# Onsager's bound, improved by the squares of the random-phase approximation: 6 electrons in 5 orbitals of fulminic acid with its C–N–O angle at 80°

Fulminic acid (CHNO, SMILES C#[N+][O-]), with its C–N–O angle set to 80°. Bond lengths in Å: C–N 1.15. We keep 6 electrons in 5 localized RHF/6-31G* orbitals, and freeze the other 16. Filled in the mean field: 1 = sp(N), 2 = π(C–N), 3 = p(O). Empty: 4 = sp(C) − sp(O), 5 = π*(C–N). The exchange integrals (pq|pq) listed below are rounded up, to keep the repulsion positive.

H = Σ h_pq E_pq + ½ Σ (pq|rs) (E_pq E_rs − δ_qr E_ps), where E_pq = a†_p↑ a_q↑ + a†_p↓ a_q↓. It is defined by these rounded integrals, in units of 10 millihartree, with h_pq = h_qp and (pq|rs) = (qp|rs) = (rs|pq). Any others are zero.
h11 = −303, h22 = −269, h33 = −273, h44 = −218, h55 = −240, h14 = 3, h23 = −26, h25 = 39, h35 = 1
(11|11) = 78, (11|22) = 47, (11|33) = 35, (11|44) = 34, (11|55) = 53, (22|22) = 54, (22|33) = 36, (22|44) = 46, (22|55) = 53, (33|33) = 77, (33|44) = 50, (33|55) = 38, (44|44) = 61, (44|55) = 45, (55|55) = 55
(12|12) = 4, (13|13) = 1, (14|14) = 1, (15|15) = 6, (23|23) = 1, (24|24) = 2, (25|25) = 16, (34|34) = 2, (35|35) = 3, (45|45) = 2
(11|23) = 3, (11|25) = −17, (11|35) = −3, (22|14) = −1, (22|23) = 1, (22|25) = −2, (22|35) = −3, (33|23) = 1, (33|25) = −4, (33|35) = 8, (44|14) = −2, (44|25) = 6, (44|35) = 1, (55|14) = −1, (55|23) = 2, (55|25) = −5, (55|35) = −3
(12|15) = −4, (13|15) = −1, (14|25) = −1, (15|45) = −1, (23|25) = −3, (24|45) = 1

Proved bounds are rounded outwards, the gaps between them come from the printed numbers, and a number after “at most” is rounded up. Means, estimates and other approximate numbers below are rounded one at a time, so a list of them can miss its exact total in the last digit, and one that shows as zero may just be small. The bounds and gains that are used to compare choices come from unrounded coefficients, so a proof with rounded ones can differ from them. Choices that are combined are tuned again together, so their gains do not simply add.

The aim is to bound the lowest energy E of 6 electrons from below, by writing H as nonnegative operators plus a one-electron operator. Write E12 for E_pq with p = 1 and q = 2, n1 = E11, T12 = E12 + E21 and |A|² = A†A.

## The repulsion as a sum of squares

Measure the densities from their mean-field values: δn1 = n1 − 2, δn2 = n2 − 2, δn3 = n3 − 2, δn4 = n4 and δn5 = n5. Let X_pq be δn_p for p = q and T_pq for p < q, and W = ½ Σ (pq|rs) X_pq X_rs, summed over p ≤ q and r ≤ s. Then H − W = Σ h_pq E_pq + J − S. Here J is the mean field's Hartree potential less its Hartree energy, and S = ½ Σ (pr|rq) E_pq is the self-interaction:
J = −890 + 320 n1 + 274 n2 + 296 n3 + 260 n4 + 288 n5 − 2 T14 + 10 T23 − 46 T25 + 4 T35
S = 45 n1 + 38.5 n2 + 42 n3 + 34 n4 + 41 n5 − 1.5 T14 + T23 − 5 T25 + 0.5 T35

Completing the square in each X in turn (a Cholesky factorization) writes W as a sum of squares of Hermitian operators, whose weights are all positive: δn1 39, δn2 13, δn3 26, δn4 6.6, δn5 0.82, T12 2.0, T13 0.50, T14 0.41, T15 0.50, T23 0.30, T24 1.0, T25 0.98, T34 1.0, T35 0.30, T45 0.25. Dropping W, as Onsager did, leaves
H ≥ −890 − 28 n1 − 33.5 n2 − 19 n3 + 8 n4 + 7 n5 + 2.5 T14 − 17 T23 − 2 T25 + 4.5 T35
A one-electron operator is least when the lowest eigenvectors of its matrix are filled with two electrons each. Its eigenvalues, rounded down, are −44.75, −28.18, −9.23, 8.17 and 8.46, so E ≥ −890 − 2·44.75 − 2·28.18 − 2·9.23 = −1054.32. Here and below, weights and slacks are shown rounded, but the weights' signs and the bounds on the eigenvalues were checked in exact arithmetic.

## A trial state

H is small enough to diagonalize numerically, so we use the ground state and its energy to choose a short trial state, allowing up to seven configurations and 26 determinants in all. For an upper bound, mix these configurations, where |2↑↓02⟩ means a†_1↑ a†_1↓ a†_2↑ a†_3↓ a†_5↑ a†_5↓ acting on the vacuum, and so on:
φ1 = |22200⟩
φ2 = |20202⟩
φ3 = |02202⟩
φ4 = |2↑↓02⟩ − |2↓↑02⟩
φ5 = |22002⟩
φ6 = |↑22↓0⟩ − |↓22↑0⟩
φ7 = |↑↑2↓↓⟩ − |↑↓2↓↑⟩ − |↓↑2↑↓⟩ + |↓↓2↑↑⟩
The determinant |22200⟩ has the energy −2·303 − 2·269 − 2·273 + 78 + 54 + 77 + 4·47 + 4·35 + 4·36 − 2·4 − 2·1 − 2·1 = −1021. By the Slater–Condon rules, the lower triangle of ⟨φi|H + 1021|φj⟩ is
φ1: 0
φ2: 16, 83
φ3: 6, 4, 111
φ4: 0, −30, 0, 170
φ5: 3, 1, 1, −30, 144
φ6: 2, 0, −2, 0, 0, 142
φ7: 4, 4, 0, 0, 0, −78, 484
Take ψ = 100 φ1 − 20 φ2 − 5 φ3 − 4 φ4 − 3 φ5 − 2 φ6 − φ7. Then ⟨ψ|H + 1021|ψ⟩ = −37119 and ⟨ψ|ψ⟩ = 10478, so E ≤ −1021 − 37119/10478 ≤ −1024.54.

## Where the slack is

Dropping W treats every X as if it could stay at zero. But in |22200⟩ a transition density T_ia, from an orbital i to an emptier orbital a, has ⟨T_ia²⟩ = n_i − n_a, so the loss should be near ½ Σ (n_i − n_a)(ia|ia) = 1 + 6 + 2 + 16 + 2 + 3 = 30. The bounds are in fact about 29.78 apart, of which ⟨W⟩ in ψ is 23.68, and 6.10 is the one-electron operator's mean in ψ above its minimum.

## Squares that nearly vanish on the ground state

The de-excitation E_ia gives zero on the mean-field state, so a square built around it wastes little. With a little T_ia added, w E_ia + c T_ia = (w + c) E_ia + c E_ai has the form of an annihilation operator of the random-phase approximation. For any C = Σ c_pq X_pq and w > 0,
|w E_ia + C|²/w = w E_ai E_ia + ½ (T_ia C + C T_ia) + C²/w + ½ [E_ai − E_ia, C].
The two middle terms come out of W. The commutator is a one-electron operator, by [E_pq, E_rs] = δ_qr E_ps − δ_ps E_rq. The first term has to be paid for by the gap between the two orbitals' levels, which are the coefficients of n_i and n_a in the bound on H above. The operator E_ai E_ia is at most 2, and vanishes if a is empty or i is full, so for any split w = u + v with u, v ≥ 0,
2u (2 − n_i) + 2v n_a − w E_ai E_ia ≥ 0.
Subtracting this from H raises level i by 2u and lowers level a by 2v. For an estimate take C = c T_ia alone. It uses up the term ½ K T_ia² of W, where K = (ia|ia), when c + c²/w = K/2, and its commutator c (n_a − n_i) then gains c for each electron that i has more than a. The levels meet when 2w + 2c reaches their gap Δ, which gives c = KΔ/(2K + 2Δ).

| excitation i → a | K | Δ | c | w | estimated gain |
| --- | --- | --- | --- | --- | --- |
| 1 → 4 | 1 | 36 | 0.5 | 17.5 | 1.0 |
| 1 → 5 | 6 | 35 | 2.56 | 14.9 | 5.1 |
| 2 → 4 | 2 | 41.5 | 0.95 | 19.8 | 1.9 |
| 2 → 5 | 16 | 40.5 | 5.73 | 14.5 | 11.5 |
| 3 → 4 | 2 | 27 | 0.93 | 12.6 | 1.9 |
| 3 → 5 | 3 | 26 | 1.34 | 11.7 | 2.7 |

Excitations that share an orbital have to share its distance from the Fermi level, so begin with the best set that share none, leaving out any that gains under a tenth as much as the largest. That is 2 → 5 and 3 → 4, for an estimated gain of 13.4. Once T_ia² is used up, W can stay positive only if its other terms with T_ia go too. So each further X_pq enters C with about (ia|pq)/(1 + 2c/w), less whatever any other squares already take of that coupling. Since all the levels have to fit around one Fermi level, we take w and its split into u and v from a numerical optimization of every coefficient, and then tune them to suit this rule for C.

For 2 → 5 take u = 3.5 and v = 0:
14 − 7 n2 − 3.5 E52E25 ≥ 0
|3.5 E25 + C25|²/3.5 ≥ 0, with C25 = 3.79 T25 − 5.3 δn1 − 0.6 δn2 − 1.3 δn3 + 1.9 δn4 − 1.6 δn5 − 0.3 T14 − 0.9 T23
½ [E52 − E25, C25] = −3.79 n2 + 3.79 n5 + 0.5 T25 − 0.45 T35

For 3 → 4 take u = 0 and v = 5.4:
10.8 n4 − 5.4 E43E34 ≥ 0
|5.4 E34 + C34|²/5.4 ≥ 0, with C34 = 0.86 T34
½ [E43 − E34, C34] = −0.86 n3 + 0.86 n4

Subtract all these nonnegative operators from H. An exact Cholesky factorization confirms that what remains of W is still a sum of squares. Its terms in the T_ia² are roughly
0.47 T14² + 3.0 T15² + 1.0 T24² + 0.11 T25² + 0.0030 T34² + 1.5 T35²
Dropping it leaves
H ≥ −904 − 28 n1 − 22.71 n2 − 18.14 n3 − 3.66 n4 + 3.21 n5 + 2.5 T14 − 17 T23 − 2.5 T25 + 4.95 T35
Its eigenvalues, rounded down, are −37.63, −28.26, −6.3, −3.41 and 6.27, so E ≥ −904 − 2·37.63 − 2·28.26 − 2·6.3 = −1048.38.

The lower bound is at most 23.84 below the upper bound. Evaluating each nonnegative part in ψ shows where that slack lies.

| part | slack |
| --- | --- |
| the bound on E52E25 | 0.28 |
| the square for 2 → 5 | 3.19 |
| the bound on E43E34 | 0.01 |
| the square for 3 → 4 | 0.27 |
| what remains of W | 11.84 |
| the one-electron part | 8.24 |
| rounding of the total and of the rows above | 0.01 |

## What to add next

- A square for another excitation takes its exchange integral out of W, but competes for the same gaps.
- The bound on E_ai E_ia is loose when both electrons have moved from i to a. Squares of pair operators can put that slack to use. A plain square leaves a loss of K − 2c = K²/(K + Δ), which is roughly twice the pair's true correlation energy, so they should win back about half of that.
- Any sum q of the δn is an integer, so q(q + 1) ≥ 0 and q(q − 1) ≥ 0. Subtracting a multiple of the first spends some of W to lower those orbitals' levels, and of the second to raise them, which can leave more room for u and v.
- A leftover term in T_ia lets the one-electron part mix i and a without paying any repulsion. Centring the squares on another density adds that density's potential, which can cancel the term.

With every coefficient optimized numerically, the inequalities used so far would give about −1047.93. The table has a selection of candidates. The last column is how much each candidate would add to that, optimized in the same way (computed, not proved).

| candidate | evidence | gain |
| --- | --- | --- |
| a square for 1 → 4 | what remains of W's T14² term is 0.9 in ψ, and level 4 is now 24.3 above level 1 | 1.23 |
| a square for 1 → 5 | what remains of W's T15² term is 5.2 in ψ, and level 5 is now 31.2 above level 1 | 4.21 |
| a square for 2 → 4 | what remains of W's T24² term is 1.9 in ψ, and level 4 is now 19.1 above level 2 | 1.75 |
| a square for 3 → 5 | what remains of W's T35² term is 2.7 in ψ, and level 5 is now 21.4 above level 3 | 5.40 |
| pair squares for 2 → 5 | ½ K²/(K + Δ) ≈ 2.27 | 0.93 |
| pair squares for 3 → 4 | ½ K²/(K + Δ) ≈ 0.07 | 0.12 |
| a downward shift of levels 3 and 4 | now at −18.1 and −3.7 | 1.07 |
| an upward shift of levels 3 and 4 | now at −18.1 and −3.7 | 0.00 |
| new centres | T35 has the coefficient 5.0, and level 5 is now 21.4 above level 3 | 6.67 |

Go through the best candidates in order of gain, keeping each that still adds enough to those already kept, up to three now and two more in a second and last round. What counts as enough is set afresh in each round, from its best gain and the distance to the upper bound. Take new centres, a square for 3 → 5 and a square for 1 → 5, for a bound of about −1034.52.

After that the others would add: a square for 1 → 4, 1.27; a square for 2 → 4, 1.11; pair squares for 2 → 5, 1.40; pair squares for 3 → 4, 0.15; a downward shift of levels 3 and 4, 0.26; an upward shift of levels 3 and 4, 0.00.

Take pair squares for 2 → 5 and a square for 1 → 4 as well, for a bound of about −1031.88.

## The improved proof

Start again from Onsager's form of H, with new weights and with operators D in place of the C. The weights are found as before, and the D follow the same rule as the C. With that rule and the rounding, the proof can fall short of the optimized bound.

With the pair operator P_p = a_p↓ a_p↑, the bound on E_ai E_ia still holds after subtracting 2u |P_i†|² + 2v |P_a|². Put in their place 2u |P_i† + t P_a†|² + 2v |P_a + t P_i|², which nearly vanish if −t is near the amplitude for moving the pair from i to a. Since 2 (P_a†P_i + P_i†P_a) = T_ia² − 2 E_ai E_ia + n_a − n_i, 2|P_i|² ≤ n_i and 2|P_a†|² ≤ 2 − n_a, that gives
2u (2 − n_i) + 2v n_a + ½ s (T_ia² + n_a − n_i) + u t² (2 − n_a) + v t² n_i − w E_ai E_ia ≥ 0,
where s = 2 (u + v) t and w = u + v + s. We round u t² and v t² up.

For 2 → 5 take u = 5.6, v = 0 and s = 3.6, so that t ≈ 0.32:
23.56 − 13 n2 + 1.22 n5 + 1.8 T25² − 9.2 E52E25 ≥ 0
|9.2 E25 + D25|²/9.2 ≥ 0, with D25 = 4.21 T25 − 8.9 δn1 − 1.1 δn2 − 2.1 δn3 + 3.1 δn4 − 2.6 δn5 − 0.42 T14 − 1.6 T23
½ [E52 − E25, D25] = −4.21 n2 + 4.21 n5 + 0.75 T25 − 0.8 T35

For 3 → 4 take u = 0 and v = 2.8:
5.6 n4 − 2.8 E43E34 ≥ 0
|2.8 E34 + D34|²/2.8 ≥ 0, with D34 = 0.78 T34
½ [E43 − E34, D34] = −0.78 n3 + 0.78 n4

For 3 → 5 take u = 2.3 and v = 0:
9.2 − 4.6 n3 − 2.3 E53E35 ≥ 0
|2.3 E35 + D35|²/2.3 ≥ 0, with D35 = 1.03 T35 − 1.6 δn1 − 1.6 δn2 + 4.2 δn3 + 0.5 δn4 − 1.6 δn5
½ [E53 − E35, D35] = −1.03 n3 + 1.03 n5 + 2.9 T35

For 1 → 5 take u = 8.7 and v = 0:
34.8 − 17.4 n1 − 8.7 E51E15 ≥ 0
|8.7 E15 + D15|²/8.7 ≥ 0, with D15 = 2.35 T15 − 2.6 T12 − 0.6 T13 − 0.6 T45
½ [E51 − E15, D15] = −2.35 n1 + 2.35 n5 + 0.3 T14 − 1.3 T25 − 0.3 T35

For 1 → 4 take u = 3.2 and v = 0:
12.8 − 6.4 n1 − 3.2 E41E14 ≥ 0
|3.2 E14 + D14|²/3.2 ≥ 0, with D14 = 0.42 T14 − 0.6 δn1 − 0.9 δn2 − 0.2 δn3 − 1.4 δn4 − δn5 − 0.1 T23 − 0.15 T25
½ [E41 − E14, D14] = −0.42 n1 + 0.42 n4 + 0.4 T14

To recentre, replace each X by X − x in the D and in what remains of W, and each E_ia in its square by E_ia − x_ia/2. These squares stay nonnegative, and the commutators don't change. The x are tuned numerically along with the weights, and x_ia tends to have the opposite sign to the leftover coefficient of T_ia:
−0.04 for δn1, −0.16 for δn2, −0.14 for δn3, 0.1 for δn4, 0.3 for δn5, −0.24 for T14, 0.3 for T23, 0.12 for T25, −0.18 for T35
The old squares minus the new ones is linear in the X, and joins the one-electron part. It is Σ (pq|rs) x_pq (X_rs − ½ x_rs) + ½ Σ (w − 2s) x_ia (T_ia − ½ x_ia). That comes to
−12.83611 + 3.16 n1 + 5.78 n2 − 3.16 n3 + 4.9 n4 + 5.86 n5 − 1.084 T14 + 0.12 T23 + 2.04 T25 − 2.067 T35

Subtract all these nonnegative operators from H. An exact Cholesky factorization confirms that what remains of W is still a sum of squares. Its terms in the T_ia² are roughly
0.0057 T14² + 0.015 T15² + 1.0 T24² + 0.056 T25² + 0.0027 T34² + 0.0087 T35²
Dropping it leaves
H ≥ −983.19611 + 1.73 n1 − 10.51 n2 − 15.75 n3 + 6.1 n4 + 4.05 n5 + 0.716 T14 − 16.88 T23 + 0.59 T25 + 0.633 T35
Its eigenvalues, rounded down, are −30.24, 1.61, 3.94, 4.08 and 6.21, so E ≥ −983.19611 − 2·30.24 + 2·1.61 + 2·3.94 = −1032.57611.

The lower bound is at most 8.04 below the upper bound. Evaluating each nonnegative part in ψ shows where that slack lies.

| part | slack |
| --- | --- |
| the bound on E52E25 | 0.18 |
| the square for 2 → 5 | 0.86 |
| the bound on E43E34 | 0.01 |
| the square for 3 → 4 | 0.43 |
| the bound on E53E35 | 0.01 |
| the square for 3 → 5 | 1.32 |
| the bound on E51E15 | 0.06 |
| the square for 1 → 5 | 0.82 |
| the bound on E41E14 | 0.03 |
| the square for 1 → 4 | 0.23 |
| what remains of W | 3.14 |
| the one-electron part | 0.94 |
| rounding of the total and of the rows above | 0.01 |

## Result

So, rounding outwards, −1032.58 ≤ E ≤ −1024.54 is proved for this Hamiltonian. The window is 8.04 wide (about 80 millihartree), against the 3.54 by which the upper bound lies below the mean-field determinant. Diagonalizing in floating point gives E ≈ −1024.63, which isn't part of the proof.

# The same method for 6 electrons in 5 orbitals of fulminic acid with its C–N–O angle at 180°

Fulminic acid (CHNO, SMILES C#[N+][O-]), with its C–N–O angle set to 180°. It lies in the xy plane. Bond lengths in Å: C–N 1.15; N–O 1.18. We keep 6 electrons in 5 localized RHF/6-31G* orbitals, and freeze the other 16. Filled in the mean field: 1 = π(C–N), 2 = πz(C–N), 3 = pz(O). Empty: 4 = π*(C–N–O), 5 = πz*(C–N–O). The exchange integrals (pq|pq) listed below are rounded up, to keep the repulsion positive.

H = Σ h_pq E_pq + ½ Σ (pq|rs) (E_pq E_rs − δ_qr E_ps), where E_pq = a†_p↑ a_q↑ + a†_p↓ a_q↓. It is defined by these rounded integrals, in millihartree, with h_pq = h_qp and (pq|rs) = (qp|rs) = (rs|pq). Any others are zero.
h11 = −2740, h22 = −2738, h33 = −2470, h44 = −2309, h55 = −2269, h14 = 276, h23 = −198, h25 = 291, h35 = 66
(11|11) = 547, (11|22) = 503, (11|33) = 319, (11|44) = 516, (11|55) = 480, (22|22) = 547, (22|33) = 327, (22|44) = 480, (22|55) = 516, (33|33) = 687, (33|44) = 371, (33|55) = 388, (44|44) = 523, (44|55) = 485, (55|55) = 523
(12|12) = 23, (13|13) = 2, (14|14) = 143, (15|15) = 15, (23|23) = 20, (24|24) = 15, (25|25) = 143, (34|34) = 7, (35|35) = 80, (45|45) = 19
(11|14) = −49, (11|23) = 7, (11|25) = −43, (11|35) = −58, (22|14) = −43, (22|23) = 7, (22|25) = −49, (22|35) = −69, (33|14) = −72, (33|23) = 39, (33|25) = −75, (33|35) = 135, (44|14) = −42, (44|23) = 9, (44|25) = −39, (44|35) = −36, (55|14) = −39, (55|23) = 9, (55|25) = −42, (55|35) = −43
(12|15) = −3, (12|24) = −3, (12|34) = −5, (12|45) = 18, (13|15) = −5, (13|24) = −5, (14|23) = −40, (14|25) = 115, (14|35) = −13, (15|24) = 14, (15|45) = −2, (23|25) = −49, (23|35) = 9, (24|45) = −2, (25|35) = −13, (34|45) = −4

The aim is to bound the lowest energy E of 6 electrons from below, by writing H as nonnegative operators plus a one-electron operator.

## The repulsion as a sum of squares

Measure the densities from their mean-field values: δn1 = n1 − 2, δn2 = n2 − 2, δn3 = n3 − 2, δn4 = n4 and δn5 = n5. Then H − W = Σ h_pq E_pq + J − S.
J = −8158 + 2738 n1 + 2754 n2 + 2666 n3 + 2734 n4 + 2768 n5 − 328 T14 + 106 T23 − 334 T25 + 16 T35
S = 365 n1 + 374 n2 + 398 n3 + 353.5 n4 + 390 n5 − 48 T14 + 16.5 T23 − 43.5 T25 + 17 T35

Completing the square in each X in turn (a Cholesky factorization) writes W as a sum of squares of Hermitian operators, whose weights are all positive: δn1 274, δn2 42, δn3 244, δn4 13, δn5 6.5, T12 12, T13 1.0, T14 65, T15 1.1, T23 3.8, T24 0.76, T25 7.1, T34 2.8, T35 0.68, T45 2.4. Dropping W, as Onsager did, leaves
H ≥ −8158 − 367 n1 − 358 n2 − 202 n3 + 71.5 n4 + 109 n5 − 4 T14 − 108.5 T23 + 0.5 T25 + 65 T35
Its eigenvalues, rounded down, are −415.4, −367.1, −158.7, 71.5 and 123, so E ≥ −8158 − 2·415.4 − 2·367.1 − 2·158.7 = −10040.4.

## A trial state

H is small enough to diagonalize numerically, so we use the ground state and its energy to choose a short trial state, allowing up to seven configurations and 26 determinants in all. For an upper bound, mix these configurations, where |2↑↓02⟩ means a†_1↑ a†_1↓ a†_2↑ a†_3↓ a†_5↑ a†_5↓ acting on the vacuum, and so on:
φ1 = |22200⟩
φ2 = |↑↑2↓↓⟩ + |↑↓2↑↓⟩ − 2|↑↓2↓↑⟩ − 2|↓↑2↑↓⟩ + |↓↑2↓↑⟩ + |↓↓2↑↑⟩
φ3 = |02220⟩
φ4 = |20202⟩
φ5 = |22002⟩
φ6 = |2↑↓02⟩ − |2↓↑02⟩
φ7 = |00222⟩
The determinant |22200⟩ has the energy −2·2740 − 2·2738 − 2·2470 + 547 + 547 + 687 + 4·503 + 4·319 + 4·327 − 2·23 − 2·2 − 2·20 = −9609. By the Slater–Condon rules, the lower triangle of ⟨φi|H + 9609|φj⟩ is
φ1: 0
φ2: −690, 13380
φ3: 143, −582, 960
φ4: 143, −582, 0, 962
φ5: 80, 0, 0, 20, 1366
φ6: 26, −78, 0, −228, −292, 1788
φ7: 0, −690, 143, 143, 0, 0, 2010
Take ψ = 100 φ1 + 4 φ2 − 12 φ3 − 13 φ4 − 6 φ5 − 4 φ6 + 3 φ7. Then ⟨ψ|H + 9609|ψ⟩ = −726750 and ⟨ψ|ψ⟩ = 10582, so E ≤ −9609 − 726750/10582 ≤ −9677.6.

## Where the slack is

Dropping W treats every X as if it could stay at zero. But in |22200⟩ a transition density T_ia, from an orbital i to an emptier orbital a, has ⟨T_ia²⟩ = n_i − n_a, so the loss should be near ½ Σ (n_i − n_a)(ia|ia) = 143 + 15 + 15 + 143 + 7 + 80 = 403. The bounds are in fact about 362.8 apart, of which ⟨W⟩ in ψ is 288.1, and 74.6 is the one-electron operator's mean in ψ above its minimum. Rounding accounts for the remaining 0.1.

## Squares that nearly vanish on the ground state

| excitation i → a | K | Δ | c | w | estimated gain |
| --- | --- | --- | --- | --- | --- |
| 1 → 4 | 143 | 438.5 | 54 | 165 | 108 |
| 1 → 5 | 15 | 476 | 7.3 | 231 | 15 |
| 2 → 4 | 15 | 429.5 | 7 | 208 | 14 |
| 2 → 5 | 143 | 467 | 54.7 | 179 | 109 |
| 3 → 4 | 7 | 273.5 | 3.4 | 133 | 7 |
| 3 → 5 | 80 | 311 | 32 | 124 | 64 |

Excitations that share an orbital have to share its distance from the Fermi level, so begin with the best set that share none, leaving out any that gains under a tenth as much as the largest. That is 1 → 4 and 2 → 5, for an estimated gain of 217. Once T_ia² is used up, W can stay positive only if its other terms with T_ia go too. So each further X_pq enters C with about (ia|pq)/(1 + 2c/w), less whatever any other squares already take of that coupling.

For 1 → 4 take u = 150 and v = 14:
600 − 300 n1 + 28 n4 − 164 E41E14 ≥ 0
|164 E14 + C14|²/164 ≥ 0, with C14 = 49.5 T14 − 25 δn1 − 20 δn2 − 35 δn3 − 21 δn4 − 19 δn5 − 18 T23 + 40.9 T25 − 6 T35
½ [E41 − E14, C14] = −49.5 n1 + 49.5 n4 − 2 T14

For 2 → 5 take u = 110 and v = 0:
440 − 220 n2 − 110 E52E25 ≥ 0
|110 E25 + C25|²/110 ≥ 0, with C25 = 43.7 T25 − 17 δn1 − 22 δn2 − 32 δn3 − 16 δn4 − 18 δn5 + 27.4 T14 − 22 T23 − 5 T35
½ [E52 − E25, C25] = −43.7 n2 + 43.7 n5 + 2.5 T23 − 2 T25 − 11 T35

Subtract all these nonnegative operators from H. An exact Cholesky factorization confirms that what remains of W is still a sum of squares. Its terms in the T_ia² are roughly
0.23 T14² + 7.5 T15² + 7.5 T24² + 0.24 T25² + 3.5 T34² + 40 T35²
Dropping it leaves
H ≥ −9198 − 17.5 n1 − 94.3 n2 − 202 n3 − 6 n4 + 65.3 n5 − 2 T14 − 111 T23 + 2.5 T25 + 76 T35
Its eigenvalues, rounded down, are −284.1, −36.9, −17.9, −5.7 and 89.9, so E ≥ −9198 − 2·284.1 − 2·36.9 − 2·17.9 = −9875.8.

The lower bound is at most 198.2 below the upper bound.

| part | slack |
| --- | --- |
| the bound on E41E14 | 6.2 |
| the square for 1 → 4 | 7.1 |
| the bound on E52E25 | 5.0 |
| the square for 2 → 5 | 9.4 |
| what remains of W | 111.4 |
| the one-electron part | 58.9 |
| rounding of the total and of the rows above | 0.2 |

## What to add next

With every coefficient optimized numerically, the inequalities used so far would give about −9872.7. The table has a selection of candidates. The last column is how much each candidate would add to that, optimized in the same way (computed, not proved).

| candidate | evidence | gain |
| --- | --- | --- |
| a square for 1 → 5 | what remains of W's T15² term is 14 in ψ, and level 5 is now 83 above level 1 | 5.9 |
| a square for 2 → 4 | what remains of W's T24² term is 14 in ψ, and level 4 is now 88 above level 2 | 8.7 |
| a square for 3 → 4 | what remains of W's T34² term is 7 in ψ, and level 4 is now 196 above level 3 | 6.0 |
| a square for 3 → 5 | what remains of W's T35² term is 68 in ψ, and level 5 is now 267 above level 3 | 75.2 |
| pair squares for 1 → 4 | ½ K²/(K + Δ) ≈ 17.6 | 10.2 |
| pair squares for 2 → 5 | ½ K²/(K + Δ) ≈ 16.8 | 6.7 |
| a downward shift of levels 1 and 4 | now at −18 and −6 | 0.0 |
| an upward shift of levels 1 and 4 | now at −18 and −6 | 0.0 |
| new centres | T35 has the coefficient 76, and level 5 is now 267 above level 3 | 37.0 |

Take a square for 3 → 5 and new centres, for a bound of about −9770.7.

After that the others would add: a square for 1 → 5, 8.0; a square for 2 → 4, 6.9; a square for 3 → 4, 3.4; pair squares for 1 → 4, 8.8; pair squares for 2 → 5, 9.8; a downward shift of levels 1 and 4, 0.0; an upward shift of levels 1 and 4, 1.3.

Take pair squares for 2 → 5 as well, for a bound of about −9760.9.

## The improved proof

Start again from Onsager's form of H, with new weights and with operators D in place of the C.

For 1 → 4 take u = 168 and v = 0:
672 − 336 n1 − 168 E41E14 ≥ 0
|168 E14 + D14|²/168 ≥ 0, with D14 = 48.9 T14 − 25 δn1 − 20 δn2 − 32 δn3 − 21 δn4 − 18 δn5 − 17 T23 + 40.6 T25 − 4.6 T35
½ [E41 − E14, D14] = −48.9 n1 + 48.9 n4 − 2 T14

For 2 → 5 take u = 104, v = 0 and s = 36, so that t ≈ 0.17:
422.4 − 226 n2 + 14.8 n5 + 18 T25² − 140 E52E25 ≥ 0
|140 E25 + D25|²/140 ≥ 0, with D25 = 34.8 T25 − 22 δn1 − 28 δn2 − 37 δn3 − 20 δn4 − 23 δn5 + 33.8 T14 − 27 T23 − 4.5 T35
½ [E52 − E25, D25] = −34.8 n2 + 34.8 n5 + 2.25 T23 − 2.5 T25 − 13.5 T35

For 3 → 5 take u = 70 and v = 2:
280 − 140 n3 + 4 n5 − 72 E53E35 ≥ 0
|72 E35 + D35|²/72 ≥ 0, with D35 = 28.4 T35 − 34 δn1 − 40 δn2 + 73 δn3 − 21 δn4 − 25 δn5 − 2 T14 + 4 T23 − 2.3 T25
½ [E53 − E35, D35] = −28.4 n3 + 28.4 n5 + 1.15 T23 + 2 T25 + 49 T35

To recentre, replace each X by X − x in the D and in what remains of W, and each E_ia in its square by E_ia − x_ia/2. The x are tuned numerically along with the weights, and x_ia tends to have the opposite sign to the leftover coefficient of T_ia:
−0.06 for δn1, −0.08 for δn2, −0.1 for δn3, 0.14 for δn4, 0.08 for δn5, 0.16 for T23, 0.02 for T25, −0.12 for T35
The old squares minus the new ones is linear in the X, and joins the one-electron part. It is Σ (pq|rs) x_pq (X_rs − ½ x_rs) + ½ Σ (w − 2s) x_ia (T_ia − ½ x_ia). That comes to
34.884 + 12.9 n1 + 10.26 n2 − 42.48 n3 + 10.54 n4 + 6.62 n5 + 2.04 T14 − 1.76 T23 + 2.44 T25 − 25.72 T35

Subtract all these nonnegative operators from H. An exact Cholesky factorization confirms that what remains of W is still a sum of squares. Its terms in the T_ia² are roughly
0.15 T14² + 7.5 T15² + 7.5 T24² + 0.16 T25² + 3.5 T34² + 0.13 T35²
Dropping it leaves
H ≥ −9497.516 + 30.8 n1 − 86.94 n2 − 76.08 n3 + 33.14 n4 + 33.62 n5 + 0.04 T14 − 113.66 T23 + 3.44 T25 + 3.78 T35
Its eigenvalues, rounded down, are −195.5, 30.7, 32.1, 33.1 and 33.8, so E ≥ −9497.516 − 2·195.5 + 2·30.7 + 2·32.1 = −9762.916.

The lower bound is at most 85.4 below the upper bound.

| part | slack |
| --- | --- |
| the bound on E41E14 | 6.4 |
| the square for 1 → 4 | 6.3 |
| the bound on E52E25 | 1.9 |
| the square for 2 → 5 | 3.4 |
| the bound on E53E35 | 0.9 |
| the square for 3 → 5 | 19.3 |
| what remains of W | 41.7 |
| the one-electron part | 5.5 |

## Result

So, rounding outwards, −9763.0 ≤ E ≤ −9677.6 is proved for this Hamiltonian. The window is 85.4 millihartree wide, against the 68.6 by which the upper bound lies below the mean-field determinant. Diagonalizing in floating point gives E ≈ −9680.5, which isn't part of the proof.